Spin conditions in density-matrix bounds: bromine trifluoride (BrF₃) with Br–F2 at 3.1 Å, (4e, 4o)

The model geometry is planar C2v, with these bond lengths in Å: Br–F1 1.75; Br–F2, Br–F3 1.81. Angle: F1–Br–F2 86°. From there Br–F2 is set to 3.1 Å, the pieces moving rigidly. H is the Coulomb Hamiltonian of 4 electrons in the 4 natural orbitals of a CASSCF/cc-pVDZ solution, averaged equally over ³A′ and ¹A′, with 29 inner orbitals (21 a′, 8 a″) kept full. This finite model is defined by its integrals in double precision, and its lower bounds say nothing about the continuum.

Orbitals (Cs labels; main atomic weights):
1 (a′): σ(Br–F1); F1 2p 66%, Br 4p 30%
2 (a′): mixed; F2 2p 54%, Br 4p 31%
3 (a′): σ*(Br–F2, Br–F3); F2 2p 46%, Br 4p 38%
4 (a′): σ*(Br–F1); Br 4p 48%, F1 2p 24%, non-valence 12%

The determinant Φ with occupations |2110⟩ and unpaired spins up lies at −2870.4130 hartree. E is H's lowest triplet eigenvalue, in millihartree (mEh) from there, and −E will be called the correlation energy. How much does each way of imposing the spin tighten the lower bound, and can the bounds order the triplet and the singlet of this H?

Energy bounds are rounded outwards (lower ones down, upper ones up). The gaps and percentages that follow come from the printed numbers, and are rounded up where marked ≤.

⟨H⟩ is linear in the one- and two-electron density matrices (the moments), so its minimum under conditions that every state obeys is a lower bound, here certified in interval arithmetic. The minimizing moments are called the optimum. With annihilators a, occupations n = a†a and their total N, ⟨B†B⟩ ≥ 0 for any linear combination B of monomials aa (D), a†a† (Q) or a†a (G). For aaa (T1) or a†aa (T2), the three-electron terms cancel in ⟨B†B + BB†⟩ ≥ 0. T2′ is ⟨B†B + CC†⟩ ≥ 0, where C is of type a†aa and B adds single annihilators to it.

Full CI (15 ³A′ functions) gives a state Ψ with the leading weights |2110⟩ 0.9736, |0112⟩ 0.0196, |0121⟩ 0.0019, |1102⟩ 0.0017, |0211⟩ 0.0014, |1012⟩ 0.0013 and occupations 1.951, 1.000, 1.000, 0.049. Ψ proves E ≤ −33.222 and is numerically exact, so a lower bound's gap to that is its own slack. The lowest singlet (¹A′, led by |2200⟩ 0.608, |2020⟩ 0.366) is at most −39.164 and the lowest quintet (⁵A′, led by |1111⟩ 1.00) is at most 397.2.

With only ⟨X(N − 4)⟩ = 0, for X = 1 or a†a, every spin is admitted, so the singlet caps the bound at −39.164. ⟨X(S_z − 1)⟩ = 0 admits every S ≥ 1. ⟨S²⟩ = 2 on spin-averaged moments admits mixtures, such as 2/3 singlet and 1/3 quintet (2/3×0 + 1/3×6 = 2). Those trial states give 2/3×(−39.164) + 1/3×397.2 ≈ 106.3, which is above E, so this mixture does no harm. One can also fix ⟨S²⟩ together with any S_z of the triplet. In the top component, S_z = 1, which is Ψ's and has 3 ↑ and 1 ↓ electrons, ⟨S₋S₊⟩ = 2 − 1×2 = 0, so ⟨XS₊⟩ = 0 as well.

Lower bounds on E, with gaps over the correlation energy:
imposed | moments | DQG | DQG+T1 | DQG+T1+T2′ | seconds | ⟨S²⟩ at DQG
no spin | 86 | −39.50 (19%) | −39.18 (18%) | −39.17 (18%) | 0.03/0.04/0.1 | 0.01
S², averaged | 86 | −33.546 (0.98%) | −33.229 (0.021%) | −33.223 (≤ 0.0031%) | 0.03/0.04/0.1 | 2.00
S_z = 1 alone | 198 | −33.223 (≤ 0.0031%) | −33.223 (≤ 0.0031%) | −33.223 (≤ 0.0031%) | 0.05/0.08/0.3 | 2.00
S², S_z = 0 | 198 | −33.458 (0.71%) | −33.223 (≤ 0.0031%) | −33.223 (≤ 0.0031%) | 0.08/0.09/0.3 | 2.00
S², S_z = 1, S₊ | 198 | −33.223 (≤ 0.0031%) | −33.223 (≤ 0.0031%) | −33.223 (≤ 0.0031%) | 0.05/0.07/0.2 | 2.00

The top component closes 99.7% of the averaged DQG gap.

With averaged moments, the DQG optimum violates T1, for example on orbitals 1 [σ(Br–F1)], 2 [mixed], 3 [σ*(Br–F2, Br–F3)] and 4 [σ*(Br–F1)]. Take B₁ = a₄↑a₃↑a₁↓ and B₂ = a₄↑a₂↓a₁↑ (braces are anticommutators).
rounded mean of | averaged Ψ | DQG
{B₁†, B₁} = n₁↓n₃↑n₄↑ + (1−n₁↓)(1−n₃↑)(1−n₄↑) = 1 − n₁↓ − n₃↑ − n₄↑ + n₁↓n₃↑ + n₁↓n₄↑ + n₃↑n₄↑ | 0.001 | 0.000
{B₂†, B₂} = n₁↑n₂↓n₄↑ + (1−n₁↑)(1−n₂↓)(1−n₄↑) | 0.001 | −0.001
{B₁†, B₂} = [n₄↑ + (1−n₄↑)]a†₁↓a†₃↑a₂↓a₁↑ = a†₁↓a†₃↑a₂↓a₁↑ | 0.000 | −0.004
The last column's −0.001 for B₂ is already impossible, and the cross term makes it worse. For B = B₁ + B₂, ⟨B†B + BB†⟩ = 0.000 − 0.001 − 2×0.004 = −0.009, against 0.002 in the averaged Ψ.

With averaged moments, the DQG optimum violates T2, for example on orbitals 1 [σ(Br–F1)], 2 [mixed] and 3 [σ*(Br–F2, Br–F3)]. Take B₁ = a†₁↓a₃↓a₁↑ and B₂ = a†₁↓a₂↓a₁↑.
rounded mean of | averaged Ψ | DQG
{B₁†, B₁} = n₁↑(1−n₁↓)n₃↓ + (1−n₁↑)n₁↓(1−n₃↓) = n₁↓ − n₁↑n₁↓ + n₁↑n₃↓ − n₁↓n₃↓ | 0.002 | 0.000
{B₂†, B₂} = n₁↑(1−n₁↓)n₂↓ + (1−n₁↑)n₁↓(1−n₂↓) | 0.001 | −0.001
{B₁†, B₂} = [n₁↑(1−n₁↓) − (1−n₁↑)n₁↓]a†₃↓a₂↓ = (n₁↑ − n₁↓)a†₃↓a₂↓ | 0.000 | 0.004
The last column's −0.001 for B₂ is already impossible, and the cross term makes it worse. For B = B₁ − B₂, ⟨B†B + BB†⟩ = 0.000 − 0.001 − 2×0.004 = −0.009, against 0.003 in the averaged Ψ.

The singlet is bounded with averaged moments and ⟨S²⟩ = 0. With the top component's bounds and the two trial energies, that encloses its height above the triplet.
conditions | singlet ≥ | at least | at most
DQG | −39.427 | −39.427 − (−33.222) = −6.205 | −39.164 − (−33.223) = −5.941
DQG+T1 | −39.172 | −39.172 − (−33.222) = −5.950 | −39.164 − (−33.223) = −5.941
DQG+T1+T2′ | −39.165 | −39.165 − (−33.222) = −5.943 | −39.164 − (−33.223) = −5.941
DQG proves that the singlet is the lower of the two in these orbitals, and the last rung pins the splitting to a width of 0.002, or 0.034% of the trial energies' difference.